Bounds from closed walks for the Hubbard model on a two-dimensional net with 8-rings and six sites per cell at n = 1

Spin-½ electrons move on an infinite two-dimensional lattice with sites A, B, C, D, E and F in each cell. Each cell's bonds, with the far end's cell offset in brackets, are of three types:
  α: A–C, E–D(1,1)
  β: A–F, B–D, E–F, C–B(0,1)
  γ: B–F, B–F(1,0)
Coordination numbers are 2 for A, C, D and E, and 4 for B and F.

  H = −Σ_bonds t T_ij + Σ_sites U d_i,

with T_ij = Σ_σ (c†_iσ c_jσ + h.c.), n_i = n_i↑ + n_i↓ and d_i = n_i↑ n_i↓. Here t = 1 and U = 8. There is n = 1 electron per site, and e is the ground-state energy per site. What do closed walks prove about e and ⟨d⟩?

Bounds are rounded outwards (lower ones down, upper ones up). Gaps come from the printed bounds, as does the percentage after “at least”, which is rounded down.

The Langer–Mattis bound. The lattice is bipartite, with A, B and E on one side and C, D and F on the other, so averaging over particle–hole conjugation makes every ⟨n_iσ⟩ = ½. Then b_iσ = (2n_i,−σ − 1)c_iσ has {b, b†} = 1 and ⟨{c, b†}⟩ = 0, so c and b obey Pauli's principle as two orbitals would. Since d = (c†b + b†c)/4 + n_σ/2, H is quadratic in them apart from U/4 per site, and a level ε of the hopping matrix gives the block [[ε, 1], [1, 0]] for each spin. Filling the negative levels gives
  e ≥ 2 − avg √(ε² + 4),
where avg is the mean over that matrix's spectrum. The Fermi sea in a staggered magnetic field ±Δ has ⟨d_i⟩ = ¼ − m_i², m_i being its staggered shift of ⟨n_i↑⟩. With |U|m² ≥ 2Δm − Δ²/|U|,
  e ≤ 2 + Δ²/8 − avg √(ε² + Δ²).

At wave vector k the levels solve ε⁶ − (8 + 2 cos k₁)ε⁴ + (13 + 4 cos k₁ − 2 cos k₂ − 4 cos(k₁ + k₂) − 2 cos(2k₁ + k₂))ε² − 4 − 4 cos k₁ + 2 cos k₂ + 4 cos(k₁ + k₂) + 2 cos(2k₁ + k₂) = 0. Let w count the walks of j steps to each site. Then Σw², averaged over the start, is M_2j = avg ε^2j.
  From A (and likewise C, D and E), by j:
    1: 1 on C, F. Σw² = 2.
    2: 2 on A; 1 on B(−1,0), B, E, B(0,1). Σw² = 8.
    3: 5 on F; 3 on C; 1 on C(−1,−1), D(−1,0), F(−1,0), C(0,−1), D, D(0,1), F(0,1), F(1,0), D(1,1), F(1,1). Σw² = 44.
    4: 8 on B(−1,0), A, B; 6 on E, B(0,1); 2 on E(−1,0), B(1,1); 1 on E(−2,−1), B(−2,0), A(−1,−1), E(−1,−1), A(−1,0), B(−1,1), A(0,−1), A(0,1), E(0,1), A(1,0), B(1,0), E(1,0), A(1,1), E(1,1). Σw² = 286.
    5: 30 on F; 14 on C; 12 on F(−1,0); 11 on F(1,0); 10 on F(1,1); 9 on 5 sites; 8 on D(0,1), D(1,1); 3 on C(1,0); 2 on 3 sites; 1 on 15 sites. Σw² = 2030.
    6: 60 on B(−1,0); 59 on B; 44 on A; 41 on B(0,1); 38 on E; 23 on B(1,1); 20 on E(−1,0); 15 on B(−2,0); 14 on 3 sites; 13 on B(−1,1); 12 on E(1,0); 11 on 4 sites; 10 on 4 sites; 3 on 3 sites; 2 on 6 sites; 1 on 14 sites. Σw² = 15146.
  From B (and likewise F), by j:
    1: 1 on C(0,−1), D, F, F(1,0). Σw² = 4.
    2: 4 on B; 1 on E(−1,−1), B(−1,0), A(0,−1), A, E, A(1,0), B(1,0), E(1,0). Σw² = 24.
    3: 7 on F, F(1,0); 5 on C(0,−1), D; 1 on C(−1,−1), F(−1,−1), D(−1,0), F(−1,0), F(0,−1), C, C(1,−1), C(1,0), D(1,0), D(1,1), F(2,0), D(2,1). Σw² = 160.
    4: 24 on B; 10 on B(−1,0), B(1,0); 8 on 4 sites; 6 on E(−1,−1), A(0,−1); 2 on 4 sites; 1 on 12 sites. Σw² = 1132.
    5: 50 on F, F(1,0); 30 on C(0,−1), D; 13 on F(−1,0), F(2,0); 12 on C(−1,−1), D(1,0); 11 on 4 sites; 10 on C(1,0), D(1,1); 9 on C, D(2,1); 3 on F(1,1), F(2,1); 2 on 6 sites; 1 on 14 sites. Σw² = 8328.
Carried on to j = 6, this gives M_2 = (4 × 2 + 2 × 4)/6 = 8/3, M_4 = (4 × 8 + 2 × 24)/6 = 40/3, M_6 = (4 × 44 + 2 × 160)/6 = 248/3, M_8 = (4 × 286 + 2 × 1132)/6 = 568, M_10 = 12388/3 and M_12 = 93304/3.

In x = ε², the square root has negative even derivatives and positive odd ones. So Gauss's quadrature overestimates its mean, and Radau's, with an extra node at x = 0, underestimates it.
  One Gauss node, at M_2: e ≥ 2 − √(8/3 + 4) ≥ −0.5820.
  One Radau node, at M_4/M_2 = 5 with weight M_2²/M_4 = 8/15, and Δ = 3.7: 2 + 1.71125 − (7/15) × 3.7 − (8/15)√(5 + 13.69) gives e ≤ −0.3211.
More nodes are zeros of the orthogonal polynomials P_(j+1) = εP_j − a_j P_(j−1), with a_j = 8/3, 7/3, 18/7, 44/21, 1127/528, 10485/4048. Each sum is of weight × square root, and its bound is certified from unrounded values.
  Gauss, to M_6: 7x² − 53x + 48 = 0 at 1.05176 and 6.51967; 0.70466 × 2.24761 + 0.29534 × 3.24340 ≈ 2.54171, so e ≥ −0.5418.
  Radau, to M_8, Δ = 3.7: 3x² − 29x + 52 = 0 at 2.37818 and 7.28849; 0.28205 × 3.70000 + 0.52259 × 4.00851 + 0.19536 × 4.58023 ≈ 4.03319, so e ≤ −0.3219.
  Gauss, to M_10: 176x³ − 2077x² + 5895x − 2576 = 0 at 0.53231, 3.57266 and 7.69616; 0.49489 × 2.12892 + 0.35994 × 2.75185 + 0.14517 × 3.41996 ≈ 2.54056, so e ≥ −0.5406.
  Radau, to M_12, Δ = 3.7: 92x³ − 1324x² + 5385x − 5477 = 0 at 1.53395, 4.84192 and 8.01544; 0.21271 × 3.70000 + 0.44784 × 3.90179 + 0.23354 × 4.30487 + 0.10591 × 4.65891 ≈ 4.03319, so e ≤ −0.3219.
Walks of 16, 24 or 32 steps give −0.5406 ≤ e ≤ −0.3219, in <0.1 s. By Radau's rule the lower formula is at most −0.5405.

Anderson's bound instead spreads one cell of H − μN over equivalent terms of an operator h on the sites A00 C00 B01 D01 F01 F11, numbered from 1, and takes its lowest level over all particle numbers. Sites are named by position, so B10 is site B of cell (1,0). The best weights, at μ = 4, round to
  h = −2 T_12 − 2.9 T_23 − 1.1 T_34 − 2(T_35 + T_36)/2 + 3.08 d_1 + 27.09 d_2 + 1.83 d_4 + 15.49 d_3 + 0.51(d_5 + d_6)/2 − 1.54 n_1 − 13.55 n_2 − 0.91 n_4 − 7.74 n_3 − 0.26(n_5 + n_6)/2.
With 0, 1, 2, … electrons the lowest levels are about 0.00, −15.04, −23.54, −25.27, −26.51, −26.83, −26.927, −26.84, −26.52, −25.27, −23.54, −15.03, 0.00. The proved minimum gives e ≥ [−26.9273 + 4 × 6]/6 ≥ −0.4879.
Below, U varies, and the best bounds' gap is relative to |upper bound|.
U | Langer–Mattis | cluster | upper bound | gap
2 | −1.0410 | −1.1535 | −0.9210 | 13%
4 | −0.8087 | −0.8423 | −0.5892 | 37%
8 | −0.5406 | −0.4879 | −0.3219 | 52%
16 | −0.3114 | −0.2410 | −0.1650 | 46%
32 | −0.1636 | −0.1167 | −0.0831 | 40%
The cluster is better at U = 8, 16 and 32. At large U the two formulas tend to −(16/3)/|U| and −(8/3)/|U|.

At U = 8, a matrix-product state of bond dimension 120 on independent strips improves the upper bound to −0.3673, so at least 20% of the gap between the two 32-step bounds lies on the upper side. Thus −0.4879 ≤ e ≤ −0.3673. The lower bound comes from the cluster, as worked above. Since e is concave in U with slope ⟨d⟩, the chord to U = 16 gives ⟨d⟩ ≥ (−0.2410 + 0.3673)/8 ≥ 0.015, and that to U = 4 gives ⟨d⟩ ≤ (−0.3673 + 0.8087)/4 ≤ 0.111. Uncertified, the lower formula's slope is 0.047, and the best trial state has 0.040.